Three qubits on a chain with ZZ coupling, and two modes with transverse and quadrature coupling

With Pauli matrices X, Y, Z and untruncated oscillators a and b, in units of a's quantum,
H = 0.5(Z₁ + Z₂ + Z₃) − 0.5(Z₁Z₂ + Z₂Z₃) + a†a + 2b†b + 0.4X₂(a + a†) + [0.3i(Y₁ − Y₃)b† + h.c.].
Bound the ground energy E from below, by sums of squares and by constraints on the ground state's moments.

Bounds are rounded outwards (lower ones down, upper ones up). Gaps and percentages come from the printed numbers, unless stated otherwise.

H is real and commutes with Z₂(−1)^(a†a), Z₁Z₃(−1)^(b†b) and the relabelling (3 → 1, 1 → 3, b → −b). A Ritz state with up to 6 quanta gives E ≤ −2.58819042, which is S ≈ 0.0882 below the uncoupled level at −2.500. Dropping the squares A†A with A = 0.4X₂ + a and 2A†A with A = 0.15i(Y₁ − Y₃) + b leaves −0.25 + 0.5(Z₁ + Z₂ + Z₃) − 0.5(Z₁Z₂ + Z₂Z₃) + 0.09Y₁Y₃, so E ≥ −2.7521, a gap of 1.9 S.

Any other squares A†A may be dropped too, if what remains acts on the qubits alone. Letting A combine a, a†, b, b† and qubit operators of the same symmetry gives −2.58902, closing 99% of that gap. Further terms in A, the best pair first, with the runners-up in brackets:
Z₂a and Z₂a†: −2.58834, 99.9% closed (in their place, the pair with Z₁Z₂Z₃a would reach about −2.58883 and that with Y₁Y₃b −2.58891).

Pruned and rounded, such a certificate is H = R + Σ Qᵢⱼvᵢ†vⱼ, with Q positive semidefinite and given by its lower triangle:
v = (X₂, iY₂, i(Z₁Y₂ + Y₂Z₃), a, a†),
Q = [0.773; −0.25, 0.083; 0.25, −0.082, 0.083; 0.252, −0.05, 0.05, 0.968; 0.148, −0.05, 0.05, 0, 0.032].
v = (X₁ − X₃, i(Y₁ − Y₃), b, b†),
Q = [0.206; −0.204, 0.217; −0.068, 0.234, 1.976; 0.068, −0.066, 0, 0.024].
Expanding reproduces H's terms with oscillators, here up to adjoints and relabelling:
X₂a: 0.252 + 0.148 = 0.4
iY₁b: −0.234 − 0.066 = −0.3
a†a: 0.968 + 0.032 = 1
b†b: 1.976 + 0.024 = 2
iY₂a: 0.05 − 0.05 = 0
X₁b: −0.068 + 0.068 = 0
iZ₁Y₂a: −0.05 + 0.05 = 0
What remains is R = −1.924 + 0.256(Z₁ + Z₃) + 0.412X₁X₃ + 0.434Y₁Y₃ − 0.166Z₁Z₃, whose lowest eigenvalue gives E ≥ −2.604. This short version closes 90% of the first gap.

Allowing every A that is linear in the oscillators is the same as minimizing ⟨H⟩ over moments of degree 2 with all ⟨A†A⟩ ≥ 0, and gives −2.588210. An eigenstate also has ⟨[H, O]⟩ = 0, which that optimum violates. Of the most violated cases, these four gain most, with shares from unrounded bounds:
[H, Y₁Y₃a²] = −0.8Y₁X₂Y₃a − i(X₁Y₃a² + Y₁X₃a²) − 2Y₁Y₃a² + i(X₁Z₂Y₃a² + Y₁Z₂X₃a²) has the mean −0.0015. Imposed alone, it closes 15% of what is left.
[H, Z₁X₂a] = −0.4Z₁ − iY₂a − Z₁X₂a + iZ₁Y₂a − iZ₁Y₂Z₃a + 0.6(X₁X₂ab − X₁X₂b†a) has the mean −2.8e-4. Imposed alone, it closes under 1% of what is left.
[H, X₂a] = −0.4 − X₂a + iY₂a − i(Z₁Y₂a + Y₂Z₃a) has the mean 2.7e-4. Imposed alone, it closes under 1% of what is left.
[H, Z₁X₂Z₃a] = −0.4Z₁Z₃ − i(Z₁Y₂a + Y₂Z₃a) − Z₁X₂Z₃a + iZ₁Y₂Z₃a + 0.6(X₁X₂Z₃ab − X₁X₂Z₃b†a − Z₁X₂X₃ab + Z₁X₂X₃b†a) has the mean 2.7e-4. Imposed alone, it closes under 1% of what is left.
A ground state has ⟨O†[H, O]⟩ ≥ 0 as well, since O cannot lower its energy. The cases that limit the fourth moments are
O = a²: ⟨0.8X₂a†²a + 2a†²a²⟩ ≤ 0.
O = ab: ⟨0.3i(Y₁a†b†a − Y₃a†b†a) + 0.4X₂a†b†b + 3a†b†ab⟩ ≤ 0.
O = b²: ⟨0.6i(Y₁b†²b − Y₃b†²b) + 4b†²b²⟩ ≤ 0.

In the table O runs over the products whose commutator fits the degree, and ⟨Oᵢ†[H, Oⱼ]⟩ is a positive matrix. A row keeps the bound from a subset of its constraints if that came out higher.
constraints | moments | lower bound | gap/S | time
degree 2: squares | 89 | −2.588210 | 2.2e-4 | 40 ms
and [H, O] | 89 | −2.5881980 | 8.6e-5 | 50 ms
and O†[H, O] | 89 | −2.5881980* | 8.6e-5 | 0.2 s
degree 4: squares alone | 379 | −2.588210 | 2.2e-4 | 0.6 s
and O†[H, O] for O = a², ab, b² | 379 | −2.58819044 | 2.3e-7 | 0.9 s
and [H, O] | 379 | −2.58819044 | 2.3e-7 | 1 s
and O†[H, O] | 379 | −2.58819044* | 2.3e-7 | 5 s
*Proved, but the solver was too inaccurate to tell whether these constraints give more.
Squares of degree 4 alone gain nothing, as their quartic terms cannot cancel. The solver's residuals are bounded with the ground state's ‖aᵏψ‖ ≤ 0.4ᵏ and ‖bᵏψ‖ ≤ 0.3ᵏ, which follow from taking those powers for O. Maximizing ⟨H⟩ under the last row's constraints gives E ≤ −2.5881902 with no trial state.

With ⟨H⟩ held below the Ritz bound, the sixth row encloses these moments of the equal mixture of ground states:
moment | first row's optimum (uncertified) | proved
⟨Z₁⟩ | −0.987 | [−0.9875, −0.9874]
⟨Z₂⟩ | −0.979 | [−0.9786, −0.9785]
⟨Z₁Z₂⟩ | 0.966 | [0.9665, 0.9666]
⟨X₂a⟩ | −0.108 | [−0.1074, −0.1073]
⟨iY₁b⟩ | 0.081 | [0.0810, 0.0811]
⟨a²⟩ | 0.043 | [0.0429, 0.0430]
⟨a†a⟩ | 0.013 | [0.0125, 0.0126]
⟨b†b⟩ | 0.013 | [0.0128, 0.0129]